Ground-state phase diagram of the Ising model on the centred rectangular lattice

The infinite centred rectangular lattice consists of the integer points (x, y) with x + y even, with metric R² = x² + 2y². Each site has a spin σ = ±1, and H = Σ J σᵢσⱼ, counting each pair once, with couplings labelled by symmetry class.

class | R² | example | pairs per site
1 | 3 | (0,0) to (1,1) | 2
3 | 8 | (0,0) to (0,2) | 1
6 | 16 | (0,0) to (4,0) | 1

Bound the ground-state energy per site, E₀, for all real J₁, J₃ and J₆.

With spatial averages C = ⟨σᵢσⱼ⟩, the energy per site is E = 2J₁C₁ + J₃C₃ + J₆C₆. An inequality that holds in every state of a small cluster can be averaged over all the cluster's symmetry images. That makes it a linear constraint on these moments in any configuration, periodic or not. Below, a, b, c, … are the values on a cluster's sites, in order, and brackets give the classes of their pairs.

On the triangle a (0,0), b (1,1), c (0,2) [ab, bc in class 1; ac in 3], ⟨(a−b+c)²⟩ = 3 − 4C₁ + 2C₃ ≥ 1, as the sum is odd, so L₁ = 1 − 2C₁ + C₃ ≥ 0.
On the sites of L₁, (a+b+c)² ≥ 1 gives L₂ = 1 + 2C₁ + C₃ ≥ 0.
On the 5-site cluster a (2,0), b (1,1), c (0,0), d (−1,1), e (−2,0) [ab, bc, cd, de in 1; ea in 6], one of a = b, b = c, c = d, d = e, e ≠ a must fail. Their failure rates obey 4(1 − C₁)/2 + (1 + C₆)/2 ≥ 1, or L₃ = 3 − 4C₁ + C₆ ≥ 0.
On a (0,0), b (−1,1), c (−2,0), d (2,0), e (1,1) [ab, bc, de, ea in 1; cd in 6], one of a ≠ b, b ≠ c, c ≠ d, d ≠ e, e ≠ a must fail. Their failure rates obey 4(1 + C₁)/2 + (1 + C₆)/2 ≥ 1, or L₄ = 3 + 4C₁ + C₆ ≥ 0.

These, with the obvious 1 − C₃ ≥ 0, 1 + C₆ ≥ 0 and 1 − C₆ ≥ 0, enclose a polytope with 8 vertices. As E is linear, its least value at a vertex bounds E₀ from below.

vertex | k with Lₖ = 0 | C₁ | C₃ | C₆ | E
I | 1, 3 | 1 | 1 | 1 | 2J₁ + J₃ + J₆
II | 1, 2 | 0 | −1 | 1 | J₆ − J₃
III | 2, 4 | −1 | 1 | 1 | J₃ + J₆ − 2J₁
IV | 1, 3 | 1/2 | 0 | −1 | J₁ − J₆
V | 2, 4 | −1/2 | 0 | −1 | −J₁ − J₆
VI | 3 | 1/2 | 1 | −1 | J₁ + J₃ − J₆
VII | 1, 2 | 0 | −1 | −1 | −J₃ − J₆
VIII | 4 | −1/2 | 1 | −1 | J₃ − J₁ − J₆

Periodic structures realize these:
I: σ = +1 everywhere.
II: σ = −1 only where x − y ≡ 0 mod 4 (2-site cell).
III: σ = −1 only where x ≡ 0 mod 2 (2-site cell).
IV: σ = −1 only where x − y ≡ 0, 2 mod 8 (4-site cell).
V: σ = −1 only where 3x − y ≡ 0, 2 mod 8 (4-site cell).
VI: σ = −1 only where x ≡ 0, 1, 2, 3 mod 8 (8-site cell).
VII: σ = −1 only where x + 2y ≡ 0, 1, 3, 6 mod 8 (8-site cell).
VIII: σ = −1 only where x ≡ 0, 1, 3, 6 mod 8 (8-site cell).

As all 8 are realized, the bound is always exact. A realized vertex is a ground state wherever no adjacent vertex (in brackets) is lower, for example:
II: J₁ + J₃ ≥ 0 (I), J₃ ≥ J₁ (III), J₆ ≤ 0 (VII).
III: J₁ ≥ 0 (I), J₁ ≥ J₃ (II), J₁ ≥ J₃ + 2J₆ (V), J₁ ≥ 2J₆ (VIII).
IV: J₁ + J₃ + 2J₆ ≥ 0 (I), J₃ ≥ 0 (VI), J₁ + J₃ ≤ 0 (VII).
V: J₃ + 2J₆ ≥ J₁ (III), J₁ ≥ J₃ (VII), J₃ ≥ 0 (VIII).
VI: J₁ + 2J₆ ≥ 0 (I), J₃ ≤ 0 (IV), J₁ ≤ 0 (VIII).
VII: J₆ ≥ 0 (II), J₁ + J₃ ≥ 0 (IV), J₃ ≥ J₁ (V).
VIII: 2J₆ ≥ J₁ (III), J₃ ≤ 0 (V), J₁ ≥ 0 (VI).

The last table starts from the box in which each moment has its own range, and admits the Lₖ by cluster size. It counts the region's vertices and those that a structure realizes. The searches whose results were kept took 0.4 s.

inequalities | vertices | realized | relative volume
none | 8 | 2 | 2.18
up to 3 sites | 6 | 4 | 1.09
up to 5 sites | 8 | 8 | 1.00